Barta bounds for the 3dπ level of FN¹⁵⁺ at R = 1.5

An electron in ℝ³ has H = −½Δ − 9/r_A − 7/r_B in atomic units, with A and B fixed 1.5 apart. With ξ = (r_A+r_B)/1.5 and η = (r_B−r_A)/1.5, 3dπ is ρe^(iφ)f(ξ)g(η), in cylindrical ρ and φ, where f has no node and g has one node. We enclose its energy E without any integral.

Bounds are rounded outwards (lower ones down, upper ones up). Gaps come from the printed bounds.

For E = −(8/9)p², 2r_Ar_B(H−E) acts on fg as the sum of
X = −(ξ²−1)∂² − 4ξ∂ + p²(ξ²−1) − 24ξ and Y = −(1−η²)∂² + 4η∂ + p²(1−η²) − 3η.
X's lowest eigenvalue α and Y's second β grow with p and cancel at 3dπ, so α + β ≥ 0 at some p proves E ≥ −(8/9)p². Barta's inequality, applied between the nodes, keeps them within the ranges of Xf/f and Yg/g for trial functions with the right numbers of nodes. These ratios have poles unless Xf and Yg vanish at the nodes.

From below, take p = 3.7, t = (ξ−1)/(ξ+1) in [0,1), and f = (ξ+1)^(1.25) e^(−3.7ξ)h(t). Then Xf/f has the term (7.4×3.25 − 24)ξ ≥ 0.05, and the rest is −11.75 − 2.8125t − [t(1−t)²h″ + (2 − 14.3t − 2.5t²)h′]/h. Put h = exp(∫v dt) with v = 0.19. That makes the rest
−12.13 − 0.1316t + 0.5472t² − 0.0361t³,
whose turning and end values are −12.1300 at t = 0, −12.1380 at 0.12 and −11.7505 at 1. Adding the ξ term's 0.05, α ≥ −12.088.
Put g = (η−0.46)exp(∫v dη) with v = ℓ + (η−0.46)(2.09 − 0.25η − 0.43η²), where ℓ ≈ 1.1669 has the least degree that makes Yg vanish at 0.46. Then Yg/g = 13.69 − 3η − 13.69η² − (1−η²)(2.2472 + 0.8019η + 3.5506η² − 0.4069η³ − 1.8936η⁴ + 0.0449η⁵ + 0.1849η⁶) + 4η(0.2055 + 2.205η − 0.0522η² − 0.43η³) − (−0.8936 − 2.8338η − 5.04η² + 0.5η³ + 0.86η⁴), the last bracket coming from differentiating the factor (η−0.46). That is
12.3363 − 0.1460η − 1.1333η² + 0.5001η³ + 2.8641η⁴ − 0.4518η⁵ − 2.0785η⁶ + 0.0449η⁷ + 0.1849η⁸,
whose turning and end values are 12.2264 at η = −1, 12.2854 at −0.88, 12.2181 at −0.57, 12.3409 at −0.06, 12.1760 at 0.50, 12.2763 at 0.84 and 12.1207 at 1. So β ≥ 12.120, α + β ≥ 0.032, and E ≥ −(8/9)(3.7)² ≥ −12.17. Here and below, coefficients are shown rounded, but each step and value uses the exact ones.

From above, take p = 3.672, and f = (ξ+1)^(1.267) e^(−3.672ξ)h(t). Then Xf/f has the term (7.344×3.267 − 24)ξ ≤ −0.007152, and the rest is −11.8388 − 2.8723t − [t(1−t)²h″ + (2 − 14.154t − 2.534t²)h′]/h. Put h = exp(∫v dt) with v = 0.172. That makes the rest
−12.1828 − 0.4674t + 0.4950t² − 0.0296t³,
whose turning and end values are −12.1828 at t = 0, −12.2965 at 0.49 and −12.1848 at 1. Adding the ξ term's −0.007152, α ≤ −12.190.
Put g = (η−0.457)exp(∫v dη) with v = ℓ + (η−0.457)(2.085 − 0.215η − 0.438η²), where ℓ ≈ 1.1553 has the least degree that makes Yg vanish at 0.457. Then Yg/g = 13.4836 − 3η − 13.4836η² − (1−η²)(2.2242 + 0.8543η + 3.4466η² − 0.2421η³ − 1.9123η⁴ + 0.0130η⁵ + 0.1918η⁶) + 4η(0.2024 + 2.1833η − 0.0148η² − 0.438η³) − (−0.8859 − 2.7406η − 5.046η² + 0.43η³ + 0.876η⁴)
= 12.1453 − 0.3040η − 0.9269η² + 0.6070η³ + 2.7309η⁴ − 0.2551η⁵ − 2.1042η⁶ + 0.0130η⁷ + 0.1918η⁸,
whose turning and end values are 11.9760 at η = −1, 12.1650 at −0.78, 12.1360 at −0.51, 12.1695 at −0.16, 11.9659 at 0.46, 12.1752 at 0.90 and 12.0979 at 1. So β ≤ 12.176, α + β ≤ −0.014, and E ≤ −(8/9)(3.672)² ≤ −11.985.

At p = 3.7, α's floor −12.088 becomes −14.52 without the coefficient 0.19. At p = 3.7, β's floor 12.120 becomes 11.05 with the node 0.46 at 0.41, 11.67 with the node 0.46 at 0.51, 0.02 without the coefficient 2.09, 10.76 without the coefficient −0.25 and 11.71 without the coefficient −0.43. Without (ξ+1)^(1.25), Xf/f would fall like −9.2ξ and give no bound.

Tuning p, the nodes and the polynomials in the two exponents, of the listed degrees in t and η, gives these bounds on E. It starts from a fit to the finite-difference results below. The slack is how far the floors lie under α and β at the true p.
degrees | lower | upper | gap/(−E) | slack under α, β | time
0, 1 | −24.1 | −9.3 | 123% | 2, 8 | 40 ms
0, 2 | −13.6 | −11.5 | 17% | 2, 0.3 | 60 ms
1, 3 | −12.25 | −11.85 | 3.3% | 0.003, 0.3 | 0.1 s
1, 4 | −12.080 | −12.001 | 0.66% | 0.003, 0.05 | 0.1 s
2, 5 | −12.076 | −12.038 | 0.32% | 0.0004, 0.04 | 0.1 s
3, 7 | −12.0504 | −12.0467 | 0.031% | 1×10⁻⁶, 0.003 | 0.1 s
4, 9 | −12.04893 | −12.04850 | 0.0036% | <10⁻⁶, 0.0003 | 0.2 s

Finite differences, uncertified, give E ≈ −12.0487 and α = −β ≈ −12.18, with g vanishing at η ≈ 0.459.